Order of two Bloch levels at Γ in a body-centred cubic lattice with space group I4̄3m

A particle in the infinite continuum has H = −∇² + V, with

V = 2.5 C₁ + 2 C₂
C₁ = sin 2x sin y sin z + cyclic
C₂ = cos 3x cos y + cos 3x cos z + cyclic

Lengths are in units of a/2π and energies of (2πħ/a)²/2m, for a cube of side a. Reciprocal vectors G = (h, j, l) have integer entries with h + j + l even, and |G|² = h² + j² + l².

At Bloch vector k = (0, 0, 0), sector A is odd under (x, y, z) → (z, y, x) and (y, x, z). Sector B is odd under (−z, y, −x) and (z, −y, −x). Bound their lowest levels, E_A and E_B, and Δ = E_B − E_A. “+ cyclic” adds the two images, under x → y → z → x, of all the terms before it in its sum.

Bounds are rounded outwards (lower ones down, upper ones up), and each term in a sum's upper bound is rounded up. Percentages, and bounds on Δ for this V, come from the printed numbers.

Term by term V ≥ −(2.5×3 + 2×6) = −19.5, and subdividing the cell proves V ≥ v = −11.4.

Sector A has symmetrized waves of kinetic energy 2, 6, 6, …, of which 13 are needed.

function | kinetic energy t | mean square
f₁ = cos x sin y − sin x cos y + cyclic | 2 | 3/2
f₂ = cos(2x + y − z) − cos(2x − y + z) + cyclic | 6 | 3
f₃ = sin(2x + y − z) − sin(2x − y + z) + cyclic | 6 | 3
f₄ = cos(3x + y) − cos(3x + z) + cyclic | 10 | 3
f₅ = sin(3x + y) − sin(3x + z) + cyclic | 10 | 3
f₆ = cos(3x − y) − cos(3x − z) + cyclic | 10 | 3
f₇ = sin(3x − y) − sin(3x − z) + cyclic | 10 | 3
f₈ = sin(3x + 2y − z) − sin(3x − y + 2z) + cyclic | 14 | 3
f₉ = cos(3x − 2y + z) − cos(3x + y − 2z) + cyclic | 14 | 3
f₁₀ = sin(3x − 2y + z) − sin(3x + y − 2z) + cyclic | 14 | 3
f₁₁ = cos(3x − 2y − z) − cos(3x − y − 2z) + cyclic | 14 | 3
f₁₂ = sin(4x + y − z) − sin(4x − y + z) + cyclic | 18 | 3
f₁₃ = sin(4x − 2y) − sin(4x − 2z) + cyclic | 20 | 3

C₁f₁ = (1/8) f₂ + (1/8) f₄ − (1/8) f₆ + (1/8) f₉ − (1/8) f₁₁
C₂f₁ = (1/4) f₃ − (1/4) f₅ + (1/4) f₇ − (1/4) f₈ + (1/4) f₁₀ + (1/4) f₁₂ − (1/4) f₁₃
Vf₁ = 0.3125 f₂ + 0.5 f₃ + 0.3125 f₄ − 0.5 f₅ − 0.3125 f₆ + 0.5 f₇ − 0.5 f₈ + 0.3125 f₉ + 0.5 f₁₀ − 0.3125 f₁₁ + 0.5 f₁₂ − 0.5 f₁₃

So f₁ has energy θ = 2, and squared couplings (after normalization) w₂ = 0.3125²×2 = 0.1953125, w₃ = 0.5²×2 = 0.5, w₄ = 0.3125²×2 = 0.1953125, w₅ = 0.5²×2 = 0.5, w₆ = 0.3125²×2 = 0.1953125, w₇ = 0.5²×2 = 0.5, w₈ = 0.5²×2 = 0.5, w₉ = 0.3125²×2 = 0.1953125, w₁₀ = 0.5²×2 = 0.5, w₁₁ = 0.3125²×2 = 0.1953125, w₁₂ = 0.5²×2 = 0.5 and w₁₃ = 0.5²×2 = 0.5. W = V − v is nonnegative with mean 11.4 in f₁, so Cauchy–Schwarz gives W ≥ |Wf₁⟩⟨Wf₁|/⟨f₁, Wf₁⟩ (Aronszajn). This rank-one term lifts the lowest level of −∇² + v from −9.4 to at least E, for any E between that and the next level, −5.4, at which Σ w/(t + v − E) ≤ 11.4²/(E + 9.4) − 11.4. At E = −5.44 the left side is 0.6953125/0.04 + 1.390625/4.04 + 1.390625/8.04 + 0.5/12.04 + 0.5/14.04 ≤ 17.383 + 0.345 + 0.173 + 0.042 + 0.036 = 17.979 and the right is at least 21.418, so E_A ≥ −5.44. V averages −1 in f₃, so f₁ + u f₃ has energy (2 + 2 u + 10 u²)/(1 + 2 u²), and u = −0.16 gives E_A ≤ 1.85.

Sector B starts at t = 2, 4, 6, …, of which 15 are needed.

function | t | mean square
g₁ = cos x cos y − cos y cos z | 2 | 1/2
g₂ = cos 2x − cos 2z | 4 | 1
g₃ = cos 2x cos y cos z − cos x cos y cos 2z | 6 | 1/4
g₄ = sin 2x sin y sin z − sin x sin y sin 2z | 6 | 1/4
g₅ = cos 2x cos 2y − cos 2y cos 2z | 8 | 1/2
g₆ = cos 3x cos y − cos y cos 3z | 10 | 1/2
g₇ = cos 3x cos z − cos x cos 3z | 10 | 1/2
g₈ = cos 3x cos 2y cos z − cos x cos 2y cos 3z | 14 | 1/4
g₉ = sin 3x sin 2y sin z − sin x sin 2y sin 3z | 14 | 1/4
g₁₀ = cos 3x cos y cos 2z − cos 2x cos y cos 3z | 14 | 1/4
g₁₁ = sin 2x sin 3y sin z − sin x sin 3y sin 2z | 14 | 1/4
g₁₂ = cos 4x − cos 4z | 16 | 1
g₁₃ = cos 4x cos y cos z − cos x cos y cos 4z | 18 | 1/4
g₁₄ = cos 4x cos 2y − cos 2y cos 4z | 20 | 1/2
g₁₅ = cos 2x cos 4y − cos 4y cos 2z | 20 | 1/2

C₁g₁ = (1/4) g₄ + (1/4) g₉ + (1/4) g₁₁
C₂g₁ = (1/4) g₂ + (1/2) g₃ + (1/2) g₅ − (1/2) g₆ − (1/2) g₇ − (1/2) g₈ − (1/2) g₁₀ + (1/4) g₁₂ + (1/2) g₁₃ + (1/4) g₁₄ + (1/4) g₁₅
Vg₁ = 0.5 g₂ + g₃ + 0.625 g₄ + g₅ − g₆ − g₇ − g₈ + 0.625 g₉ − g₁₀ + 0.625 g₁₁ + 0.5 g₁₂ + g₁₃ + 0.5 g₁₄ + 0.5 g₁₅

Here θ = 2, and w₂ = 0.5²×2 = 0.5, w₃ = 1²/2 = 0.5, w₄ = 0.625²/2 = 0.1953125, w₅ = 1² = 1, w₆ = 1² = 1, w₇ = 1² = 1, w₈ = 1²/2 = 0.5, w₉ = 0.625²/2 = 0.1953125, w₁₀ = 1²/2 = 0.5, w₁₁ = 0.625²/2 = 0.1953125, w₁₂ = 0.5²×2 = 0.5, w₁₃ = 1²/2 = 0.5, w₁₄ = 0.5² = 0.25 and w₁₅ = 0.5² = 0.25. Now W has mean 11.4, and E = −7.41 lies between −9.4 and −7.4. The sum is 0.5/0.01 + 0.6953125/2.01 + 1/4.01 + 2/6.01 + 1.390625/10.01 + 0.5/12.01 + 0.5/14.01 + 0.5/16.01 ≤ 50.000 + 0.346 + 0.250 + 0.333 + 0.139 + 0.042 + 0.036 + 0.032 = 51.178, against 11.4²/1.99 − 11.4 ≥ 53.906, so E_B ≥ −7.41. V averages 0 in g₂, so g₁ + u g₂ has energy (2 + 2 u + 8 u²)/(1 + 2 u²), and u = −0.22 gives E_B ≤ 1.78.

So far −9.26 ≤ Δ ≤ 7.22, which leaves the order open. Now let P project on a sector's n functions of least kinetic energy, listed above or not. Ritz's upper bound ignores the rest. Schur's lower bound keeps the couplings to them, but lowers V to −11.4 among them. Aronszajn's lowers W = V + 11.4 ≥ 0 to WP(PWP)⁻¹PW, and also bounds the second level, which Temple's inequality needs.

sector | n | Ritz (upper) | Schur | Aronszajn | Temple | (upper − best lower)/splitting | time
A | 1 | 2.00 | −5.51 | −5.44 | no bound | 2439% | 5 ms
A | 3 | 1.82 | −3.49 | −3.42 | no bound | 1718% | 4 ms
A | 8 | 1.69 | 0.56 | 0.72 | −4.26 | 318% | 6 ms
A | 19 | 1.516 | 1.424 | 1.429 | 1.215 | 29% | 8 ms
A | 47 | 1.4814 | 1.4776 | 1.4777 | 1.4452 | 1.2% | 14 ms
A | 105 | 1.47872 | 1.47859 | 1.47859 | 1.47674 | 0.043% | 41 ms
A | 240 | 1.47861678 | 1.47861646 | 1.47861646 | 1.47860719 | 0.00010% | 0.2 s
B | 1 | 2.00 | −7.47 | −7.41 | no bound | 3085% | 4 ms
B | 4 | 1.64 | −3.69 | −3.52 | no bound | 1692% | 4 ms
B | 14 | 1.29 | 0.93 | 0.95 | 0.01 | 111% | 6 ms
B | 34 | 1.1787 | 1.1709 | 1.1710 | 1.0936 | 2.5% | 9 ms
B | 84 | 1.17372 | 1.17359 | 1.17359 | 1.17107 | 0.043% | 22 ms
B | 194 | 1.17361634 | 1.17361598 | 1.17361598 | 1.17360156 | 0.00012% | 81 ms

Hence −0.30500080 ≤ Δ ≤ −0.30500012, and B is lower. Among all the levels at this k (uncertified), E_A is shared by bands 8 to 10 and E_B is shared by bands 6 and 7.

First-order perturbation theory gives Δ = 0, missing the splitting. Second order gives 2 − 0.6953125/4 − 1.390625/8 − 1.390625/12 − 0.5/16 − 0.5/18 ≈ 1.47743 for A, which is provably too low, by about 0.39% of |Δ|. For B it gives 2 − 0.5/2 − 0.6953125/4 − 1/6 − 2/8 − 1.390625/12 − 0.5/14 − 0.5/16 − 0.5/18 ≈ 0.94888, which is provably too low, by about 74% of |Δ|.

With λV in place of V, the two unrounded second-order sums predict Δ ≈ −0.5286 λ².

λ | predicted | certified Δ
−1 | −0.529 | [−0.563, −0.562]
0.25 | −0.0330 | [−0.0296, −0.0295]
0.5 | −0.132 | [−0.104, −0.103]
1 | −0.529 | [−0.306, −0.305]
2 | −2.11 | [−0.427, −0.425]
4 | −8.46 | [−0.028, −0.003]